The best order of 8 unequal inverse-square repellers in a linear harmonic trap

8 classical particles move on the x axis: 3 of kind A (charge q = 1, trap energy 0.5x²), 2 of kind B (charge q = 3, trap energy 0.5x²), 2 of kind C (charge q = 4, trap energy 0.5x²) and 1 of kind D (charge q = 9, trap energy 0.5x²). A pair at distance r adds qq′/r². Find the order in the ground state, and enclose its energy E₀.

Bounds, including the cost of other orders, are rounded outwards (lower ones down, upper ones up), and the closest rival's energy down and its slack up. Percentages come from the printed bounds.

Clusters first. Write each trap energy as kx²/2. The k total 8, so Lagrange's identity bounds the trap energy below by Σ_pairs kk′r²/16, and each pair can be minimized alone.
pair | number | energy | best r | minimum
AA | 3 | (1/16)r² + 1/r² | 2 | 0.5000
AB | 6 | (1/16)r² + 3/r² | 2.632 | 0.8660
AC | 6 | (1/16)r² + 4/r² | 2.828 | 1.0000
AD | 3 | (1/16)r² + 9/r² | 3.464 | 1.5000
BB | 1 | (1/16)r² + 9/r² | 3.464 | 1.5000
BC | 4 | (1/16)r² + 12/r² | 3.722 | 1.7321
BD | 2 | (1/16)r² + 27/r² | 4.559 | 2.5981
CC | 1 | (1/16)r² + 16/r² | 4 | 2.0000
CD | 2 | (1/16)r² + 36/r² | 4.899 | 3.0000
So E₀ ≥ 38.82. The sum of a triple's three such pair energies has the minimum (certified as below) AAA 1.837 (×1), AAB 2.579 (×6), AAC 2.849 (×6), AAD 3.854 (×3), BAB 3.518 (×3), BAC 3.865 (×12), BAD 5.173 (×6), CAC 4.243 (×3), CAD 5.671 (×6), BBC 5.984 (×2), BBD 7.737 (×1), CBC 6.481 (×2), CBD 8.328 (×4), CCD 9.379 (×1). Each pair lies in 6 triples, and dividing the total by 6 gives E₀ ≥ 42.67. The 70 clusters of 4, divided by 15, give 47.33. The 56 clusters of 5, divided by 20, give 52.00.

In a fixed order each pair energy is convex in x′ − x, so it lies above its tangent at trial positions, a constant force 2qq′/r³. The particles then decouple. With G the net force on one from the others, minimizing kx²/2 − Gx gives E ≥ E_trial − Σ (kx − G)²/(2k) for that whole order. Take CCBAAABD at −4.836, −2.838, −1.231, −0.197, 0.536, 1.286, 2.412, 4.868. For each later particle, a row gives the distance, the pair energy and the force on that particle.
C₁ | 1.998, 4.00801, 4.012 | 3.605, 0.92336, 0.5123 | 4.639, 0.18587, 0.0801 | 5.372, 0.13861, 0.0516 | 6.122, 0.10673, 0.0349 | 7.248, 0.22843, 0.063 | 9.704, 0.3823, 0.0788
C₂ | 1.607, 4.64675, 5.7831 | 2.641, 0.57349, 0.4343 | 3.374, 0.35137, 0.2083 | 4.124, 0.23519, 0.1141 | 5.25, 0.43537, 0.1659 | 7.706, 0.60624, 0.1573
B₃ | 1.034, 2.80595, 5.4274 | 1.767, 0.96083, 1.0875 | 2.517, 0.47354, 0.3763 | 3.643, 0.67815, 0.3723 | 6.099, 0.72585, 0.238
A₄ | 0.733, 1.8612, 5.0783 | 1.483, 0.45469, 0.6132 | 2.609, 0.44073, 0.3379 | 5.065, 0.35082, 0.1385
A₅ | 0.75, 1.77778, 4.7407 | 1.876, 0.85242, 0.9088 | 4.332, 0.47959, 0.2214
A₆ | 1.126, 2.36616, 4.2028 | 3.582, 0.70144, 0.3916
B₇ | 2.456, 4.47617, 3.6451
particle | G | kx | slack
C₁ | −4.8327 | −4.836 | 5.4×10⁻⁶
C₂ | −2.851 | −2.838 | 8.5×10⁻⁵
B₃ | −1.2061 | −1.231 | 0.00031
A₄ | −0.2261 | −0.197 | 0.00042
A₅ | 0.5548 | 0.536 | 0.00018
A₆ | 1.2848 | 1.286 | 7.2×10⁻⁷
B₇ | 2.4056 | 2.412 | 2.0×10⁻⁵
D₈ | 4.8707 | 4.868 | 3.6×10⁻⁶
The rows' pair energies sum to 5.97331 + 6.84841 + 5.64432 + 3.10744 + 3.10979 + 3.0676 + 4.47617, and the trap adds 32.22579. The minimum for CCBAAABD is therefore in [64.4518, 64.4529].

trial for CCBAAABD | lower | upper | gap/E₀
equal spacing 1.4 from −4.9, matched to the equilibrium | −363 | 82 | 690%
equilibrium rounded to 0.1 | 61.7 | 64.6 | 4.5%
equilibrium rounded to 0.01 | 64.414 | 64.454 | 0.062%
equilibrium rounded to 0.001 | 64.4518 | 64.4529 | 0.0017%
Measured from the final upper bound, the cluster bounds leave 40%, 34%, 27% and 19%.

The closest rival, CCAAABBD, taken at −4.592, −2.574, −1.341, −0.589, 0.145, 1.176, 2.663, 5.112, has the unbalanced forces −0.001, −0.001, −0.008, 0.019, −0.002, −0.013, 0.009, −0.002, so it can't go below its energy less its slack, 64.4893 − 0.0004 = 64.4889. Certifying all 840 orders (up to reflection) at their equilibria, in interval arithmetic, took 1.9 s. The table has the lowest 14 and the highest two.
rank | order | spacings | E, at least
1 | CCBAAABD | 2.00, 1.61, 1.03, 0.73, 0.75, 1.13, 2.46 | 64.45280
2 | CCAAABBD | 2.02, 1.23, 0.75, 0.73, 1.03, 1.49, 2.45 | 64.4893
3 | CBBAAACD | 1.87, 1.48, 1.04, 0.73, 0.75, 1.23, 2.62 | 64.5001
4 | CCABAABD | 2.01, 1.26, 1.04, 1.01, 0.76, 1.13, 2.45 | 64.714
5 | CCAABABD | 2.01, 1.24, 0.76, 1.01, 1.04, 1.15, 2.45 | 64.733
6 | CBABAACD | 1.87, 1.14, 1.04, 1.01, 0.76, 1.23, 2.61 | 64.919
7 | CBCAAABD | 1.87, 1.60, 1.13, 0.74, 0.75, 1.13, 2.46 | 64.927
8 | CBAAABCD | 1.88, 1.12, 0.75, 0.73, 1.03, 1.61, 2.60 | 64.982
9 | CBAABACD | 1.88, 1.13, 0.76, 1.01, 1.05, 1.25, 2.61 | 65.068
10 | CBAAACBD | 1.88, 1.12, 0.75, 0.73, 1.12, 1.61, 2.45 | 65.305
11 | CBACAABD | 1.87, 1.15, 1.14, 1.11, 0.76, 1.13, 2.45 | 65.45
12 | CBAACABD | 1.88, 1.13, 0.76, 1.10, 1.14, 1.16, 2.45 | 65.57
13 | CCBAABAD | 1.99, 1.60, 1.04, 0.74, 1.04, 1.12, 2.05 | 65.59
14 | BCBAAACD | 1.82, 1.60, 1.03, 0.73, 0.75, 1.23, 2.61 | 65.79
839 | AACCDBBA | 0.85, 1.08, 1.56, 1.96, 1.82, 1.40, 1.11 | 94.87
840 | AABCDCBA | 0.85, 0.99, 1.43, 1.95, 1.97, 1.50, 1.10 | 95.41
The first equilibrium's energy is at most 64.45281. So 64.45280 ≤ E₀ ≤ 64.45281, and the ground state is CCBAAABD. Any inequivalent order costs at least 0.036 more, about 0.056% of E₀.